Saturation field of competing exchange on the frustrated bilayer triangular lattice, J = (1, 1, −3)

Spins 1/2 sit on the infinite frustrated bilayer triangular lattice. Its 2D cell has two sites (A1, A2), and A1(1,0) is A1 shifted by (1,0) cells. Each cell's 13 bonds form three symmetry classes:
class 1, J₁ = 1: A1–A1(1,0), A1–A1(0,1), A1–A1(1,−1), A2–A2(1,0), A2–A2(0,1), A2–A2(1,−1) (in a layer, making separate nets)
class 2, J₂ = 1: A1–A2 (rungs, making dimers)
class 3, J₃ = −3: A1–A2(1,0), A1–A2(−1,0), A1–A2(0,1), A1–A2(0,−1), A1–A2(1,−1), A1–A2(−1,1) (diagonals between the layers, making a connected net)
H = Σ J Sᵢ·Sⱼ − h Σ Sᶻᵢ counts each bond once, with ħ = 1. Bound h*, the least h at which the fully polarized state is a ground state.

Bounds are rounded outwards (lower ones down, upper ones up), and a tiny safety margin can shift even round values. Gaps and percentages come from the printed bounds.

Let p₁, p₂, p₃ average the singlet projector Π = 1/4 − S·S by class, and n average ν = 1/2 − Sᶻ. A cell's energy exceeds the polarized state's by −6p₁ − p₂ + 18p₃ + 2hn. Since 0 ≤ Πᵢⱼ ≤ νᵢ + νⱼ, and the antiferromagnetic couplings sum to 7 at A1, h* ≤ 7.

A magnon is one flipped spin in a Bloch wave.

Each of these optimized states lies below the polarized one for h under its entry, by interval arithmetic.
state | h* ≥
one magnon, with Bloch phases (120°, −120°) per cell | 1.000
six unentangled spins, repeated by (1,1) (1,−2), with n = 0.07 | 0.934
A search for compact bound states of two, three or four magnons found none that beats one magnon.

Spread the coefficients of −6p₁ − p₂ + 18p₃ + 2hn over a cluster to make an operator W, perhaps with added terms whose weights cancel over equivalent places. If W ≥ 0, then summing its symmetry copies shows that no state lies below the polarized one, so h* ≤ h. Here are six of 50 clusters tried with tuned weights, each the best trade-off of bound and simplicity in its size range, except V, picked as a weaker contrast:
I, a 5-site simplex: A1, A2, A1(1,0), A2(1,0), A2(0,1)
II, a 6-site simplex with one of its 18 neighbours: A1, A2, A1(1,0), A1(0,1), A2(1,0), A2(0,1), A1(−1,1)
III, a class-1 triangle with six of its 21 neighbours: A1, A1(1,0), A1(0,1), A2, A2(1,0), A2(0,1), A1(1,1), A1(1,−1), A1(−1,1)
IV, a 5-site simplex with seven of its 19 neighbours: A1, A2, A1(1,0), A2(1,0), A2(0,1), A1(0,1), A2(1,−1), A1(1,−1), A2(1,1), A2(−1,1), A1(0,−1), A1(2,−1)
V, a 6-site simplex with six of its 18 neighbours: A1, A2, A1(1,0), A1(0,1), A2(1,0), A2(0,1), A1(1,1), A1(1,−1), A1(−1,1), A2(1,1), A2(1,−1), A2(−1,1)
VI, a class-2 bond with its twelve neighbours: A1, A2, A1(1,0), A1(−1,0), A1(0,1), A1(0,−1), A2(1,0), A2(−1,0), A2(0,1), A2(0,−1), A1(1,−1), A1(−1,1), A2(1,−1), A2(−1,1)
The table has the best h at which a search by Newton's method certified each, to 0.001, with the number of free weights in brackets.
cluster | sites | equal weights | tuned weights | added pair terms | added three-site terms | gap relative to 1.000 | seconds
I | 5 | 4.164 | 1.636 (5) | 1.598 (11) | 1.531 (24) | 53% | 0.5
II | 7 | 2.133 | 1.437 (12) | 1.408 (28) | 1.361 (83) | 36% | 2
III | 9 | 2.088 | 1.274 (5) | 1.265 (11) | 1.211 (40) | 21% | 7
IV | 12 | 2.423 | 1.180 (12) | 1.167 (40) | not run | 17% | 19
V | 12 | 1.264 | 1.192 (4) | 1.179 (10) | not run | 18% | 9
VI | 14 | 2.751 | 1.133 (4) | 1.115 (10) | not run | 12% | 21

At h = 1.14, number the sites of VI from 1 to 14 and share out these weights evenly:
Π, class 1, total −6: −4.5 over 1–3, 1–4, 1–5, 1–6, 1–11, 1–12, 2–7, 2–8, 2–9, 2–10, 2–13, 2–14; −1.5 over 3–5, 3–11, 4–6, 4–12, 5–12, 6–11, 7–9, 7–13, 8–10, 8–14, 9–14, 10–13
Π, class 2, total −1: −0.4 over 1–2; −0.6 over 3–7, 4–8, 5–9, 6–10, 11–13, 12–14
Π, class 3, total 18: 11.7 over 1–7, 1–8, 1–9, 1–10, 1–13, 1–14, 2–3, 2–4, 2–5, 2–6, 2–11, 2–12; 6.3 over 3–9, 3–13, 4–10, 4–14, 5–7, 5–14, 6–8, 6–13, 7–11, 8–12, 9–12, 10–11
ν, total 2.28: 1.5 over 1, 2; 0.78 over 3, 4, 5, 6, 7, 8, 9, 10, 11, 12, 13, 14
With 1 to 6 flipped spins, W's lowest levels are 0.015, 0.0046, 0.013, 0.0097, 0.0047, 0.019, and no other sector of flipped spins goes below the least of them. Interval Cholesky factorization proves W ≥ 0.0045 outside the polarized state, where it vanishes, so h* ≤ 1.14. The table's 1.133 comes from a separate certificate at that h, with the weights tuned to seven decimals.

The best upper bound is the table's entry for VI with added pair terms, whose certificate isn't printed. So 1.000 ≤ h* ≤ 1.115. Cluster VI closes 98% of the distance from 7 to 1.000. No state tried beats the single magnon's 1.000, but the bounds leave room for one.